Moment hierarchy for the spin-1/2 Heisenberg model on a modulated checkerboard lattice, J = (1, −0.4, 0.6, 1)

Spins 1/2 sit on an infinite checkerboard lattice with a periodic pattern of couplings. Its 2D cell has four sites (A1, A2, B1, B2), and B1(1,0) is B1 shifted by (1,0) cells. Each cell's twelve bonds form four symmetry classes:
class 1, J₁ = 1: A1–B1, A1–B1(1,0), A2–B2, A2–B2(1,0) (making chains)
class 2, J₂ = −0.4: A1–A2, A1–A2(0,1) (making chains)
class 3, J₃ = 0.6: A1–B2, A1–B2(1,1), A2–B1, A2–B1(1,−1) (making chains)
class 4, J₄ = 1: B1–B2, B1–B2(0,1) (making chains)
H = Σ J Sᵢ·Sⱼ counts each bond once, with ħ = 1. Bound the ground-state energy per site, e.

Bounds and proved ranges are rounded outwards (lower ends down, upper ends up). Gaps and percentages come from the printed numbers.

Let c₁, c₂, c₃, c₄ be the means of ⟨S·S⟩ over each class. Then e = c₁ − 0.2 c₂ + 0.6 c₃ + 0.5 c₄. Adding angular momenta shows −c₂ ≥ −1/4 on a bond, 2c₁ ≥ −1 on a two-arm star (A1, B1, B1(1,0)), 2c₁ + 2c₃ ≥ −3/2 on a four-arm star (A1, B1, B2, B1(1,0), B2(1,1)) and c₁ + c₃ + c₄ ≥ −3/4 on a triangle (A2, B1, B2). Multiplying by 0.2, 0.2, 0.05 and 0.5 and summing gives e ≥ −0.7000.

Any state bounds e from above. These repeat a unit along the given cell vectors, perhaps with commuting or disjoint gates on top, so that interval arithmetic can evaluate them on the infinite lattice.
optimized unit | repeated by | e ≤
four unentangled spins | (1,0) (0,1) | −0.3387
four spins with 12 commuting gates exp(−iθSᶻSᶻ), one a bond, in local axes | (1,0) (0,1) | −0.4641
one 16-site cluster | (2,1) (0,2) | −0.4529
one 16-site cluster joined by three 4-site gates | (2,0) (0,2) | −0.4829

The matrix ⟨P†Q⟩ over any list of operators is positive semidefinite in every state. A ground state averaged over symmetries keeps its energy, so entries can be equated under translations and 4 point operations, and many vanish or coincide by spin symmetries and time reversal. Optimizing over the remaining entries, or moments, is a semidefinite program, whose dual certificate is verified in interval arithmetic. Lists are centred on A1 and B1, with 1 included, and reach is the sum of an operator's sites' distances from the centre, in bonds. For example, with A1, B1, A2 as sites 0 to 2, the matrix's real part, summed over components, includes
P \ Q | S₀ | S₁ | S₂ | iS₀×S₁ | iS₀×S₂
S₀ | 3/4 | c₁ | c₂ | −c₁ | −c₂
S₁ | c₁ | 3/4 | c₃ | c₁ | 0
S₂ | c₂ | c₃ | 3/4 | 0 | c₂
iS₀×S₁ | −c₁ | c₁ | 0 | 3/8 − (1/2)c₁ | (1/2)c₃
iS₀×S₂ | −c₂ | 0 | c₂ | (1/2)c₃ | 3/8 − (1/2)c₂

rung | operators added (how many at each centre) | moments | e ≥ | relative gap to −0.4829 | uncertified c₁, c₂, c₃, c₄ | seconds
1 | Sᵢ to reach 1 (7+7) | 15 | −1.0164 | 110% | −0.63, 0.73, −0.51, 0.12 | <0.1
2 | Sᵢ to reach 2 (23+23) | 52 | −1.0164 | 110% | −0.63, 0.73, −0.51, 0.12 | <0.1
3 | Sᵢ·Sⱼ on bonds to reach 3 (30+30) | 211 | −0.6476 | 34% | −0.50, 0.19, −0.15, −0.04 | <0.1
4 | Sᵢ×Sⱼ on bonds to reach 3 (30+30) | 520 | −0.5605 | 16% | −0.38, 0.18, −0.17, −0.08 | 0.1
5 | rank-2 SᵢSⱼ on bonds to reach 3 (30+30) | 520 | −0.5605 | 16% | −0.38, 0.18, −0.17, −0.08 | 0.2
6 | products of spins two steps apart to reach 2 (75+75) | 1216 | −0.5467 | 13% | −0.39, 0.16, −0.17, −0.04 | 1
7 | three-spin products to reach 2 (60+60) | 1216 | −0.5332 | 10% | −0.40, 0.16, −0.17, −0.003 | 2
8 | Sᵢ to reach 3 (47+47); Sᵢ×Sⱼ on bonds to reach 5 (86+86); three-spin products to reach 3 (140+140) | 4436 | −0.5202 | 7.7% | −0.40, 0.15, −0.18, 0.02 | 38
Rank 2 is the symmetric traceless part of the tensor product, and pairs two steps apart get all three products. Three-spin products live on connected triples, as Sᵢ(Sⱼ·Sₖ) and Sᵢ·(Sⱼ×Sₖ). The levels of a bond require −c₂ ≥ −0.25, but rungs 1 and 2 have −0.73 and −0.73. Rung 3 has −0.19.

Starting from rung 7's −0.5332, each group of operators is either dropped or extended by one shell, and the extensions' gains were used to choose rung 8:
operators | e ≥ if dropped | next reach (how many) | moments | e ≥ if extended
Sᵢ | −0.5432 | 3 (47+47) | 1789 | −0.5318
Sᵢ·Sⱼ on bonds | −0.5337 | 4 (52+52) | 1566 | −0.5327
Sᵢ×Sⱼ on bonds | −0.5444 | 4 (52+52) | 1916 | −0.5309
rank-2 SᵢSⱼ on bonds | −0.5332 | 4 (52+52) | 2266 | −0.5332
products of spins two steps apart | −0.5392 | not run | – | –
three-spin products | −0.5467 | 3 (140+140) | 1593 | −0.5247
Dropping three-spin products costs most, 0.0135 or 27% of that rung's gap. Of the extensions that were run, that of three-spin products gains most, 0.0085 or 17% of that rung's gap. Adding Sᵢ·Sⱼ on bonds gained 0.3688 at first, but only 0.0005 of that is lost by dropping them now.

Rung 8 raises the −0.7000 worked out above to −0.5202, with a separate certificate that isn't printed. So −0.5202 ≤ e ≤ −0.4829, which is 0.1442 to 0.1815 below the unentangled state's −0.3387. Diagonalizing 20 sites with periods (2,−1) (1,2) gives an uncertified −0.5076. Minimizing and maximizing a mean under rung 7 and e ≤ −0.4829 bounds it too.
symmetry-averaged mean | rung 8, uncertified | best trial state | proved range
c₁ | −0.395 | −0.382 | −0.473 to −0.194
c₂ | 0.155 | 0.168 | −0.050 to 0.242
c₃ | −0.176 | −0.195 | not run
c₄ | 0.024 | 0.100 | −0.300 to 0.233
S·S on A1–B2(1,0) (2 steps) | −0.093 | not run | −0.278 to 0.117
S·S on A1–A1(1,0) (2 steps) | 0.188 | not run | ≥ −0.106
S·S on A1–A1(1,−1) (3 steps) | 0.124 | not run | ≥ −0.430
S·S on A1–A2(0,−1) (3 steps) | 0.099 | not run | not run
S·S on A1–A1(2,0) (4 steps) | 0.158 | not run | not run

At other values of J₂, rung 7 and a state with commuting gates, its repeating unit and angles chosen afresh for each row, give these bounds, beside the rung's uncertified means:
J₂ | e ≥ | e ≤ | relative gap | c₁ | c₂ | c₃ | c₄ | S·S on A1–B2(1,0)
−1 | −0.5866 | −0.5228 | 12% | −0.37 | 0.19 | −0.22 | 0.02 | −0.12
−0.8 | −0.5677 | −0.5027 | 13% | −0.38 | 0.18 | −0.21 | 0.01 | −0.11
−0.6 | −0.5497 | −0.4830 | 14% | −0.39 | 0.17 | −0.19 | 0.01 | −0.10
−0.2 | −0.5187 | −0.4460 | 16% | −0.41 | 0.13 | −0.14 | −0.02 | −0.06
0 | −0.5073 | −0.4294 | 18% | −0.42 | 0.09 | −0.10 | −0.05 | −0.03
0.4 | −0.5047 | −0.4360 | 16% | −0.42 | −0.14 | 0.06 | −0.18 | 0.10